Seven spin-½ electrons on Haldane's sphere at 2l = 5 with V₀ and V₁ repulsion, total spin 1/2

N = 7 spin-½ electrons share the 6 orbitals of one Landau level on a sphere, a finite shell with l = 5/2. That is one flux quantum below the value 2l = N − 1 of the ferromagnetic ν = 1 state. With n_m the number of pairs of angular momentum 2l − m (spin triplets for odd m, singlets otherwise), and Haldane's pseudopotentials V_m as coefficients,
H = n₀ + n₁.
Bound the lowest energy E with total spin S = 1/2.

Bounds are rounded outwards (lower ones down, upper ones up), and the certificate's constant down. Gaps come from the printed numbers.

The 6 numbers n_m ≥ 0 sum to 21, of which S(S + 1)/2 + 3N(N − 2)/8 = 27/2 are triplets. Spread evenly over the pair states they give 12.029, the mean energy of all 210 states with S = S_z = 1/2. The best S = 1/2 vector in 36 occupation states (10 ms) gives E ≤ 9.671. Gaps to the upper bound are given as shares of the 2.358 gained below that mean.

Minimizing ⟨H⟩ over mean n_m, under conditions that every state obeys, bounds E from below. The rank-k density multipole has the square G_k = 7 + 2 Σ R_k(m) n_m ≥ 0, where the 6j symbol in R_k(m) = 6(−1)^m{5/2 5/2 5−m; 5/2 5/2 k} makes it a polynomial in x = (5 − m)(6 − m)/17.5 − 1: R₁ = x, R₂ = (105 x² + 6 x − 35)/64. The spin density gives G′_k = 21 + 2 (Σ_triplet − 3 Σ_singlet) R_k n_m ≥ 0. The five holes form h_m = n_m − (1/6) w_m ≥ 0 pairs in a channel of w_m states, so n₀ ≥ 11/6, n₁ ≥ 9/2, n₂ ≥ 7/6 and so on.
With G₁ alone, the minimum 7.517 has n₀ = 7.5, n₁ = 1/56 and n₃ = 755/56, where R₁ ≈ 0.714, 0.143, −0.657 and G₁ = 0.
With G₁, …, G₄ alone, the minimum 8.317 has n₀ = 7.5, n₁ ≈ 0.818, n₃ ≈ 10.82 and n₅ ≈ 1.87, where R₄ ≈ 0.024, −0.167, −0.500, 1.000 and G₁ = G₄ = 0.
With G₁, …, G₅ alone, the minimum 8.489 has n₀ ≈ 4.73, n₁ ≈ 3.76, n₂ ≈ 2.77, n₃ ≈ 9.32 and n₅ ≈ 0.422, where R₅ ≈ 0.002, −0.024, 0.119, −0.357, −1.000 and G₁ = G₄ = G₅ = 0.
Each row gives the bound, and the multipole that its minimum violates most (relative to its constant term), both from unrounded n_m.
conditions | E ≥ | gap | worst multipole | time
G_k, k ≤ 1 | 7.517 | 91% | G′₁ = −29 | <1 ms
G_k, k ≤ 2 | 7.517 | 91% | G′₁ = −29 | <1 ms
G_k, k ≤ 3 | 7.517 | 91% | G′₁ = −29 | <1 ms
G_k, k ≤ 4 | 8.317 | 57% | G′₁ = −29 | <1 ms
G_k, k ≤ 5 | 8.489 | 50% | G′₁ = −6.1 | <1 ms
all G_k, G′_k | 8.535 | 48% | all ≥ 0 | 1 ms
+ holes | 9.011 | 28% | all ≥ 0 | 2 ms

A rounded certificate for the full linear program subtracts
0.5903 G₁ + 0.0347 G′₁ + 0.5556 h₄ + 0.4286 h₅ + 0.5159 (triplets − 27/2)
from H, leaving the constant 2.59595 and pair energies ≥ 0.30542. So E ≥ 21·0.30542 + 2.59595 ≥ 9.009. The best trial state's excess of 0.662 over that sits, by unrounded values, in G₁ (38%), G′₁ (37%) and h₄ (24%), with the other 1% in smaller terms. The unrounded certificate, which isn't printed, proves the stronger 9.011.

For cubic O, O†O + OO† has no three-body part, so it constrains the n_m too. Its positivity for O = a†a†a† (T1: 10 blocks up to 2×2, 20 ms) gives 9.136 (gap 23%). Adding O = a†a†a (T2: 15 blocks up to 6×6, 40 ms) gives 9.367 (gap 13%). In all, 9.367 ≤ E ≤ 9.671, with the lower bound from the run with T2, whose own certificate isn't printed.

The mean n_m at each optimum, and the structure factor from all the unrounded n_m (uncertified):
m | x | spread evenly | linear program | + T1, T2 | best trial
0 | 0.71 | 3.93 | 4.27 | 3.60 | 3.62
1 | 0.14 | 8.10 | 4.74 | 5.77 | 6.05
2 | −0.31 | 2.50 | 2.73 | 3.18 | 3.09
3 | −0.66 | 4.50 | 8.26 | 7.23 | 6.95
4 | −0.89 | 1.07 | 0.50 | 0.73 | 0.79
5 | −1.00 | 0.90 | 0.50 | 0.50 | 0.50
G_k/7 for k = 1, …, 5, linear program: 0, 0.91, 1.62, 0.10, 0.18.
+ T1, T2: 0.00, 0.65, 1.37, 0.24, 0.34.
Best trial: 0.06, 0.63, 1.28, 0.26, 0.37.

The same conditions, spin by spin:
S | E ≥ | E ≤
1/2 | 9.367 | 9.671
3/2 | 10.163 | 10.620
5/2 | 11.682 | 12.334
So the ground state has S = 1/2. A Zeeman term −B S_z forces S = 5/2 when B > 2.171, and can't when 0 ≤ B < 1.062.